Using the spin of an open shell in a 2-RDM bound: 5 electrons in 5 orbitals of the radical [C]#CF

The radical C₂F (SMILES [C]#CF, with its heavy atoms numbered from the left). It lies in the xy plane. Bond lengths in Å: C1–C2 1.21. We keep 5 electrons in 5 atom-centred combinations of ROHF/def2-SVP orbitals of the doublet, and freeze the other 16. They are 1 = pz(C1), 2 = pz(C2), 3 = sp(C1), 4 = p(C1), 5 = p(C2).

H = Σ h_pq E_pq + ½ Σ (pq|rs)(E_pq E_rs − δ_qr E_ps), where E_pq = a_p†a_q + b_p†b_q, and a and b annihilate up and down electrons. Our bounds are for this finite model, defined by these rounded integrals, with h_pq = h_qp, (pq|rs) = (qp|rs) = (rs|pq) and all others zero. All energies are in millihartree.
h11 = −2162, h22 = −1907, h33 = −2237, h44 = −2172, h55 = −1873, h12 = −188, h34 = −8, h35 = 34, h45 = −157
(11|11) = 625, (11|22) = 364, (11|33) = 550, (11|44) = 566, (11|55) = 349, (22|22) = 649, (22|33) = 301, (22|44) = 354, (22|55) = 568, (33|33) = 631, (33|44) = 552, (33|55) = 296, (44|44) = 639, (44|55) = 359, (55|55) = 626
(12|12) = 7, (13|13) = 81, (14|14) = 33, (15|15) = 2, (23|23) = 5, (24|24) = 1, (25|25) = 34, (34|34) = 80, (35|35) = 5, (45|45) = 8
(11|12) = −3, (11|34) = −3, (11|45) = −7, (22|12) = −5, (22|34) = −5, (22|35) = 3, (22|45) = −4, (33|12) = −14, (33|34) = −14, (33|35) = 6, (33|45) = −16, (44|12) = −4, (44|34) = 7, (44|35) = −2, (44|45) = −9, (55|12) = −6, (55|34) = −4, (55|45) = −5
(12|34) = −1, (12|45) = 5, (13|14) = 5, (13|15) = −6, (13|23) = −11, (13|24) = −1, (13|25) = 1, (14|15) = −1, (14|23) = −1, (14|25) = 5, (15|23) = 1, (15|24) = 1, (15|25) = −1, (23|24) = 1, (23|25) = −2, (34|35) = −11, (34|45) = −8, (35|45) = 1

How cheaply can we narrow the window on the energy E of the lowest doublet, and how much comes from its spin alone? The variational 2-RDM (two-electron reduced density matrix) lower bound, or bootstrap, is a semidefinite program. Its unknowns are the one- and two-body moments (expectation values), and it minimizes ⟨H⟩ under conditions that the true state meets. The moments that it finds, the minimizer, need not be those of any state. They can be taken real, and averaged over spin rotations and the changes of orbitals' signs that leave H unchanged. For an open shell, averaging over rotations makes the program smaller but the bound weaker. We start with the sum rules ⟨N⟩ = 5, ⟨E_pq N⟩ = 5⟨E_pq⟩ and ⟨S²⟩ = ¾, and with ⟨O†O⟩ ≥ 0 for every O that removes two electrons (the P condition), adds two (Q) or moves one (G). Our plan from the start is to take the state with Sz = S in place of the average over rotations. In the first step we compare that with some cheap conditions, and then we set a target for the gap. At each later step we try further conditions, going on to larger ones, up to a limit, if none gains much. We shortlist them by their results, and from that list keep the cheapest that meets the target, or else the cheapest that gains at least two thirds as much as the best.

For orbital 1, say, α1 = a1†a1, β1 = b1†b1, α1′ = 1 − α1, n1 = E11, m1 = 2 − n1, q1 = n1 − 1, S1 is its spin, and s1 projects on single occupation. A configuration lists the number of electrons in each orbital. The upper bound comes from a trial state, here the lowest doublet eigenvector, at −6810.18. Its main configurations, with their weights rounded down, are 11111 22.3%, 11201 18.1%, 11210 11.4%, 02210 7.6%, 20111 6.8%, 02201 5.1%. Numbers are computed in floating point unless they are called proved. Proved bounds are rounded outwards. Unproved energies and gains can be off by 1 in their last digit, as we round them so that they add up. Working uses the printed numbers, an expectation value given without working uses the unrounded moments, and a 0 may be a small number rounded.

Step 1. P, Q and G give −6829.55, which leaves a gap of 19.37. We show a few of the moments, rounded, in units of 10⁻³. We mostly pick ones that differ a lot from the trial state's, or that a test below depends on.
moment | meaning | trial state | minimizer
q1 | excess electrons in pz(C1) | −27 | −100
s2 | pz(C2) singly occupied | 622 | 647
s3 | sp(C1) singly occupied | 494 | 387
s5 | p(C2) singly occupied | 635 | 665
E43 | an electron from sp(C1) to p(C1) | −130 | −47
E21m1 | an electron from pz(C1) to pz(C2), times holes in pz(C1) | 481 | 495
E21n2 | an electron from pz(C1) to pz(C2), times electrons in pz(C2) | 481 | 436
Against the trial state, the minimizer changes the terms of H that move no electrons by −35.7. Among the others, it saves most on moving an electron from sp(C1) to p(C1) (−5.9), then a pair from pz(C1) to sp(C1) (−5.0), then a pair from sp(C1) to p(C1) (−2.9).

To find the numbered tests, we scan thousands of simple inequalities and equations at the minimizer, and pick a few that it breaks, favouring short ones with a large estimated gain.

Erdahl's T1 condition is ⟨O†O + OO†⟩ ≥ 0 for any sum O of products of three annihilators. The three-body terms cancel.
(1) This tests the amplitude for moving an electron from pz(C1) to pz(C2) with the T1 operators u = a1b1a2 and v = a1a2b2, writing (u,v) for ⟨u†v + vu†⟩.
(u,u) = ⟨α1β1α2 + α1′β1′α2′⟩ = ⟨1 − α1 − β1 − α2 + α1β1 + α1α2 + β1α2⟩ = 1000 − 450 − 450 − 504 + 141 + 0 + 287 = 24
(v,v) = ⟨α1α2β2 + α1′α2′β2′⟩ = ⟨1 − α1 − α2 − β2 + α1α2 + α1β2 + α2β2⟩ = 1000 − 450 − 504 − 504 + 0 + 287 + 181 = 10
(u,v) = ⟨b2†b1 − b2†b1α1 − b2†b1α2⟩ = 434 − 186 − 218 = 30
For O = u − v, (O,O) = 24 + 10 − 2(30) = −26, which is impossible. The trial state gives 4.4.

(2) X = −q1 − q2, or 2 less the electrons in pz(C1) and pz(C2), takes integer values, so X² ≥ X.
⟨X⟩ = ⟨−q1 − q2⟩ = −(−100) − 9 = 91
⟨X²⟩ = ⟨2 − s1 − s2 + 2 q1q2⟩ = 2000 − 619 − 647 + 2(−334) = 66
⟨½X(X − 1)⟩ = ½(66) − ½(91) = −12.5, which is impossible. The trial state gives 6.1.

(3) X = α3 + α4 + β4 + α5 + β5 − 2 takes integer values, so X(X − 1) ≥ 0.
⟨½X(X − 1)⟩ = ⟨3 − 2 α3 − 2 α4 − 2 β4 − 2 α5 − 2 β5 + α3α4 + α3β4 + α3α5 + α3β5 + α4β4 + α4α5 + β4α5 + α4β5 + β4β5 + α5β5⟩ = 3000 − 2(777) − 2(359) − 2(359) − 2(410) − 2(410) + 264 + 215 + 254 + 339 + 69 + 22 + 171 + 171 + 22 + 78 = −25, which is impossible. The trial state gives 2.4.

T2 is like T1, but for products of a creator followed by two annihilators. T2′ extends T2 by letting each of its two squares add its own single annihilators, on any of the same orbitals, to O. Braces limit O to some orbitals. Three sets in braces give the orbitals for each of O's three factors. Doublet or quartet limits O to that spin. We can ask that a few orbitals have a positive reduced density matrix, with only the electron numbers and spins that the other orbitals can complete. Its higher moments are new unknowns, shared with any other condition on those orbitals.
A condition's cost is its number of Lagrange multipliers: one for an equation or inequality, and r(r + 1)/2 for each spin block with r rows, which makes 1000 for P, Q and G. Its least eigenvalue is that of its matrix at the current minimizer, in the moments' units, with a row for each distinct product of operators. Its gain is the rise in the bound when we add it and solve again. A density matrix has a row for each allowed state. Higher moments are chosen to make the least eigenvalue as large as possible, even where kept conditions share them.
Instead of averaging over rotations, we can take the member |ψ⟩ of the multiplet with Sz = S. Its up and down moments are then separate unknowns, the sum rules say that N↑ − 3, N↓ − 2 and S₊ = Σ a_p†b_p annihilate it, and each block has one change in Sz instead of one spin.
To search for good orbitals for a type of condition, we estimate the gains of many choices, solve with up to three of the most promising, and list the best. Other candidates may just take the orbitals of a numbered test. In all we solve with 14 conditions, and list 10.
condition | cost | least eigenvalue | gain
(1) with any coefficients | 3 | −14 | 0.82
(2) for every choice of orbitals | 10 | – | 0.41
(1) for every choice of orbitals | 10 | – | 0.93
density matrix of {1,2} | 15 | −3.4 | 0.90
T1 on {3,4,5} | 37 | −24 | 4.22
quartet T2 on {1,2,4,5}†{1,5}{2,5} | 78 | −7.2 | 0.71
density matrix of {3,4,5} | 103 | −1.7 | 5.09
density matrix of {1,2,3} | 103 | −1.5 | 6.68
T2′ on {4,5}†{1,2}{1,2} | 139 | −18 | 1.41
P, Q and G for Sz = S | 2795 | – | 12.32
Taking Sz = S gains most in this table, but we put a low cap on the others' cost. Adding all of T1 instead would gain 13.32 at a cost of 875. As planned, we take Sz = S from now on, and the gap falls to 7.05. We set a target of 0.5.

Step 2. The unit is now 10⁻⁴.
moment | meaning | trial state | minimizer
s1 | pz(C1) singly occupied | 6217 | 6341
α3 − β3 | spin density of sp(C1) | 4010 | 3797
α4 − β4 | spin density of p(C1) | 4000 | 3854
S2·S5 | spin correlation of pz(C2) and p(C2) | 297 | 432
E43 | an electron from sp(C1) to p(C1) | −1298 | −942

The negative eigenvalues of the whole T1 matrix, over spin orbitals, add up to −1471 in those units, with most weight on products of the orbitals 123 (10%), 345 (9%), 234 (7%) and 122 (7%). Those of T2 add up to −6231, led by 1†12 (4%), 2†12 (3%), 1†34 (3%) and 4†12 (3%).

(4) This tests the amplitude for moving two electrons from pz(C1) and pz(C2) to sp(C1) with the T1 operators u = a1b1a2 and v = a1a3b3.
(u,u) = ⟨α1β1α2 + α1′β1′α2′⟩ = ⟨1 − α1 − β1 − α2 + α1β1 + α1α2 + β1α2⟩ = 10000 − 5200 − 4374 − 4889 + 1616 + 92 + 2749 = −6, which is already impossible
(v,v) = ⟨α1α3β3 + α1′α3′β3′⟩ = ⟨1 − α1 − α3 − β3 + α1α3 + α1β3 + α3β3⟩ = 10000 − 5200 − 9322 − 5524 + 4788 + 2434 + 5058 = 2234
(u,v) = ⟨−a3†b3†b1a2⟩ = −309
For O = 7u + v, (O,O) = 49(−6) + 2234 + 14(−309) = −2386, which is impossible. The trial state gives 1095.

(5) In a doublet, the spins of pz(C1) and pz(C2) are correlated equally along every axis, since S1·S2 − 3 S1z S2z has spin 2, which can't couple ½ to ½.
⟨S1·S2 − 3 S1z S2z⟩ = ⟨−½ α1α2 + ½ β1α2 + ½ α1β2 − a1†b2†b1a2 − ½ β1β2⟩ = −½(92) + ½(2749) + ½(3424) − 3065 − ½(1) = −25, which is impossible.

Spin-resolved P, Q and G count only the part of O|ψ⟩ whose spin equals its Sz = M ≥ 0. With O′ = [S₊, O] and O″ = [S₊, O′], its squared norm is ⟨O†O⟩ − ⟨O′†O′⟩/(2M + 2) + ⟨O″†O″⟩/(2(2M + 2)(2M + 3)). The quadrupole sum rules say that all two-body operators of spin 2 have zero expectation in a doublet.
We solve with 12 conditions, and list 9.
condition | cost | least eigenvalue | gain
T1 on {1}{1,3}{2,3} | 44 | −55 | 0.56
quadrupole sum rules | 55 | – | 0.57
T1 on {1,2,3} | 92 | −69 | 0.86
T1 on {2,3}{2,3}{1,3,4} | 162 | −73 | 0.80
density matrix of {1,2,3} | 205 | – | 1.99
T2′ on {4,5}†{2}{1,2} | 278 | −60 | 0.26
spin-resolved Q | 380 | −15 | 0.09
spin-resolved P | 380 | −29 | 0.06
spin-resolved G | 1600 | −35 | 0.53
We keep the density matrix of {1,2,3}, and the gap falls to 5.06.

Step 3.
moment | meaning | trial state | minimizer
α1 − β1 | spin density of pz(C1) | 687 | 861
α3 − β3 | spin density of sp(C1) | 4010 | 3819
S2·S4 | spin correlation of pz(C2) and p(C1) | −288 | −386
E43 | an electron from sp(C1) to p(C1) | −1298 | −1080
E43E53 | electrons from sp(C1) to p(C1) and from sp(C1) to p(C2) | 165 | 341

The negative eigenvalues of T1 add up to −1036, led by 234 (10%), 345 (8%), 135 (7%) and 123 (6%). Those of T2 add up to −4018, led by 5†23 (3%), 2†45 (3%), 2†15 (3%) and 5†45 (3%).

(6) In a doublet, the spins of pz(C2) and p(C2) are correlated equally along every axis, since 3 S2z S5z − S2·S5 has spin 2, which can't couple ½ to ½.
⟨3 S2z S5z − S2·S5⟩ = ⟨½ α2α5 − ½ β2α5 − ½ α2β5 + a2†b5†b2a5 + ½ β2β5⟩ = ½(2331) − ½(2330) − ½(1093) + (−283) + ½(1493) = −82.5, which is impossible.

(7) This tests the amplitude for moving two electrons from sp(C1) to p(C1) and p(C2) with the T1 operators u = a4b4a5, v = a4a5b5 and w = a3b3a4.
(u,u) = ⟨α4β4α5 + α4′β4′α5′⟩ = ⟨1 − α4 − β4 − α5 + α4β4 + α4α5 + β4α5⟩ = 156
(v,v) = ⟨α4α5β5 + α4′α5′β5′⟩ = ⟨1 − α4 − α5 − β5 + α4α5 + α4β5 + α5β5⟩ = 24
(w,w) = ⟨α3β3α4 + α3′β3′α4′⟩ = ⟨1 − α3 − β3 − α4 + α3β3 + α3α4 + β3α4⟩ = 2072
(u,v) = ⟨b5†b4 − b5†b4α4 − b5†b4α5⟩ = −75
(u,w) = ⟨−a5†b4†b3a3⟩ = −583
(v,w) = ⟨a5†b5†b3a3⟩ = 196
For O = 5u + 4v + w, (O,O) = 25(156) + 16(24) + 2072 + 40(−75) + 10(−583) + 8(196) = −906, which is impossible. The trial state gives 366. Mixing in 906/1272 ≈ 71% of the trial state would repair it, so alone it can close at most that much of the gap.

We solve with 13 conditions, and list 10.
condition | cost | least eigenvalue | gain
(7) alone | 1 | – | 0.14
quadrupole sum rules | 55 | – | 0.45
T1 on {4}{3,5}{3,4,5} | 58 | −34 | 0.32
T1 on {3,4,5} | 92 | −36 | 0.47
T1 on {1,2,3} | 92 | 2.5 | 0.00
density matrix of {3,4,5} | 205 | – | 1.13
T2′ on {4,5}†{3,4}{3,4} | 278 | −22 | 0.04
spin-resolved Q | 380 | −11 | 0.04
spin-resolved P | 380 | −17 | 0.04
spin-resolved G | 1600 | −26 | 0.45
The last addition has cut the gain of T1 on {1,2,3} from 0.86 to 0.00. We keep the density matrix of {3,4,5}, and the gap falls to 3.93.

Step 4.
moment | meaning | trial state | minimizer
α1 − β1 | spin density of pz(C1) | 687 | 770
α3 − β3 | spin density of sp(C1) | 4010 | 3917
S2·S4 | spin correlation of pz(C2) and p(C1) | −288 | −362
S2·S5 | spin correlation of pz(C2) and p(C2) | 297 | 359
E43 | an electron from sp(C1) to p(C1) | −1298 | −1184
Against the trial state, the minimizer changes the terms of H that move no electrons by −8.4. Among the others, it saves most on moving an electron from sp(C1) to p(C1) (−0.8), then a pair from sp(C1) to p(C1) (−0.5), then a pair from pz(C1) to sp(C1) (−0.5).

The negative eigenvalues of T1 add up to −672, led by 123 (9%), 234 (8%), 135 (6%) and 155 (5%). Those of T2 add up to −2593, led by 2†15 (4%), 1†24 (3%), 2†12 (3%) and 5†23 (3%).

(8) In a doublet, the spins of pz(C2) and p(C2) are correlated equally along every axis, since S2·S5 − 3 S2z S5z has spin 2, which can't couple ½ to ½.
⟨S2·S5 − 3 S2z S5z⟩ = ⟨−½ α2α5 + ½ β2α5 + ½ α2β5 − a2†b5†b2a5 − ½ β2β5⟩ = −½(2332) + ½(2310) + ½(1046) − (−224) − ½(1567) = −47.5, which is impossible.

We solve with 25 conditions, and list 12. From a long list like this one we also drop some at random, but never the best of all.
condition | cost | least eigenvalue | gain
T1 on {1,2} | 6 | 25 | 0.00
quadrupole sum rules | 55 | – | 0.24
T1 on {3,4,5} | 92 | 0.33 | 0.00
density matrix of {1,2,5} | 205 | – | 0.35
T2′ on {1,2} | 216 | 13 | 0.00
T1 on {1,2}{1,2}{3,4,5} | 252 | −29 | 0.42
spin-resolved Q | 380 | −8.6 | 0.02
spin-resolved P | 380 | −21 | 0.05
T1 on {1,4}{2,5}{2,3,5} | 548 | −31 | 0.29
T1 on {1,2,4,5} | 620 | −28 | 0.28
spin-resolved G | 1600 | −27 | 0.28
all of T1 | 2660 | −66 | 1.87
We keep all of T1, and the gap falls to 2.06.

Step 5.
moment | meaning | trial state | minimizer
q2 | excess electrons in pz(C2) | 303 | 271
α1 − β1 | spin density of pz(C1) | 687 | 744
α5 − β5 | spin density of p(C2) | 1854 | 1804
S4·S5 | spin correlation of p(C1) and p(C2) | −1932 | −1970
E54 | an electron from p(C1) to p(C2) | 6450 | 6467

The whole T1 matrix has hardly any negative part. The negative eigenvalues of T2 add up to −265, led by 2†12 (9%), 1†12 (7%), 1†24 (4%) and 5†45 (3%).

(9) In a doublet, the spins of sp(C1) and p(C2) are correlated equally along every axis, since 3 S3z S5z − S3·S5 has spin 2, which can't couple ½ to ½.
⟨3 S3z S5z − S3·S5⟩ = ⟨½ α3α5 − ½ β3α5 − ½ α3β5 + a3†b5†b3a5 + ½ β3β5⟩ = ½(4348) − ½(3219) − ½(3080) + 941 + ½(56) = −6.5, which is impossible.

We solve with 11 conditions, and list 10.
condition | cost | least eigenvalue | gain
quadrupole sum rules | 55 | – | 0.11
density matrix of {1,2,5} | 205 | – | 0.16
T1 on {1,2}{1,2}{3,4,5} | 252 | 0.19 | 0.00
spin-resolved Q | 380 | −1.2 | 0.00
spin-resolved P | 380 | −2.2 | 0.03
density matrices of {1,2,4}, {1,2,5}, {1,3,4} and {1,3,5} | 820 | – | 0.27
spin-resolved G | 1600 | −2.2 | 0.06
T2 on {1,2,4,5} | 8432 | −2.2 | 0.01
T2 on {1,2,4,5}†{1,3,4,5}{1,2,3,4,5} | 20272 | −9.5 | 0.32
T2′ on {1,2,4,5}†{1,2,3,4,5}{1,2,3,4,5} | 24290 | −24 | 1.32
We keep T2′ on {1,2,4,5}†{1,2,3,4,5}{1,2,3,4,5}, and the gap falls to 0.74.

We stop here, as the conditions have grown too costly.

The bound falls short of the target. All three spin-resolved conditions and the quadrupole sum rules, in place of our additions, would leave 5.88. Leaving out each addition in turn would lose 0.00, 0.00, 0.03 and 1.32. For comparison, P, Q and G for Sz = S would leave 2.15 with all of T1 at a cost of 2660, or 0.58 with all of T2′ at a cost of 36960.

For the conditions that we kept, the Lagrange multipliers write H as a constant plus terms with nonnegative expectation values (a sum-of-squares certificate, too long to print). Rounding them and the trial state, checking in exact arithmetic and rounding the result outwards proves −6810.92 ≤ E ≤ −6810.17.
Evaluating the certificate in the trial state shows where the remaining gap is, rounded so as to add up: 0.02 in Q, 0.37 in G, 0.01 in the density matrix of {3,4,5}, 0.02 in all of T1 and 0.32 in T2′ on {1,2,4,5}†{1,2,3,4,5}{1,2,3,4,5}. The other conditions have under 0.01 each.